Low levels of a charge with two screening lengths, bounded by tangent power laws

In the continuum in three dimensions, H = −½∇² + V(r) in atomic units, with V(r) = −(12e^(−r) + 10e^(−4r))/r. A level (n,ℓ) has n radial nodes and angular momentum ℓ. Bound (0,0), (0,1), (1,0), (0,2), (1,1), (2,0), (2,1) and (3,0), with errors relative to each level's binding energy.

Bounds are rounded outwards (lower ones down, upper ones up). Errors and gaps come from the printed numbers.

Here V′ = 12(1 + r)e^(−r)/r² + 10(1 + 4r)e^(−4r)/r² is positive, and V″ = −12(2 + 2r + r²)e^(−r)/r³ − 20(1 + 4r + 8r²)e^(−4r)/r³. If V is a convex function of h(r), each tangent c + a h lies below V and bounds every level from below, by min–max. Concavity gives upper bounds. Any contact radius t is valid. The tables round the best t, and give the tangent's a and c, the level in the potential a h, and the bound that results. Errors are measured from the middle of the node count's intervals, in the last table.

For h = −1/r, rV″ + 2V′ = −12e^(−r) − 160e^(−4r) is negative, so V is concave in h. Then a = 12(1 + t)e^(−t) + 10(1 + 4t)e^(−4t) and c = 12e^(−t) + 40e^(−4t). The Coulomb levels give E ≤ c − 0.5a²/N², with N = n + ℓ + 1. This is best where t³V′ = 12t(1 + t)e^(−t) + 10t(1 + 4t)e^(−4t) equals N².
level | N | t | a | c | level of a h | upper | error
(0,0) | 1 | 0.046 | 21.8378 | 44.74 | −238.44 | −193.7 | 0.81%
(0,1) | 2 | 0.2 | 19.878 | 27.80 | −49.39 | −21.5 | 8.7%
(1,0) | 2 | 0.2 | 19.878 | 27.80 | −49.39 | −21.5 | 16%
(0,2) | 3 | 0.77 | 11.7095 | 7.395 | −7.617 | −0.22 | 82%
(1,1) | 3 | 0.77 | 11.7095 | 7.395 | −7.617 | −0.22 | 92%
(2,0) | 3 | 0.77 | 11.7095 | 7.395 | −7.617 | −0.22 | 94%
No tangent was found that puts (2,1) or (3,0) appreciably below the threshold.

From below, V ≥ −22/r gives E ≥ −242/N²: −242 for (0,0), −60.5 for (0,1), −60.5 for (1,0), −26.9 for (0,2), −26.9 for (1,1), −26.9 for (2,0), −15.2 for (2,1) and −15.2 for (3,0).

A validated node count gives the true levels. They are shown with the gap between the best bounds above (or the threshold, for want of an upper one), the uncertified mean radius, and the local power 1 + rV″/V′ there:
level | E between | envelope gap | ⟨r⟩ | power
(0,0) | −195.29 and −195.28 | 25% | 0.0691 | −1.03
(0,1) | −23.56 and −23.55 | 166% | 0.258 | −1.23
(1,0) | −25.60 and −25.59 | 152% | 0.303 | −1.29
(0,2) | −1.244 and −1.243 | 2150% | 0.866 | −1.70
(1,1) | −2.845 and −2.844 | 938% | 0.863 | −1.70
(2,0) | −3.665 and −3.664 | 728% | 0.866 | −1.70
(2,1) | −0.007026 and −0.007025 | 216000% | 4.38 | −4.57
(3,0) | −0.1741 and −0.1740 | 8730% | 2.63 | −2.91

Of the seven steps between these levels in order of energy, the envelopes prove (0,0) < (1,0). Concavity in −1/r itself (Baumgartner–Grosse–Martin) puts (1,0) below (0,1), (1,1) below (0,2), (2,0) below (1,1) and (3,0) below (2,1), in fact by 2.0, 1.6, 0.82 and 0.17.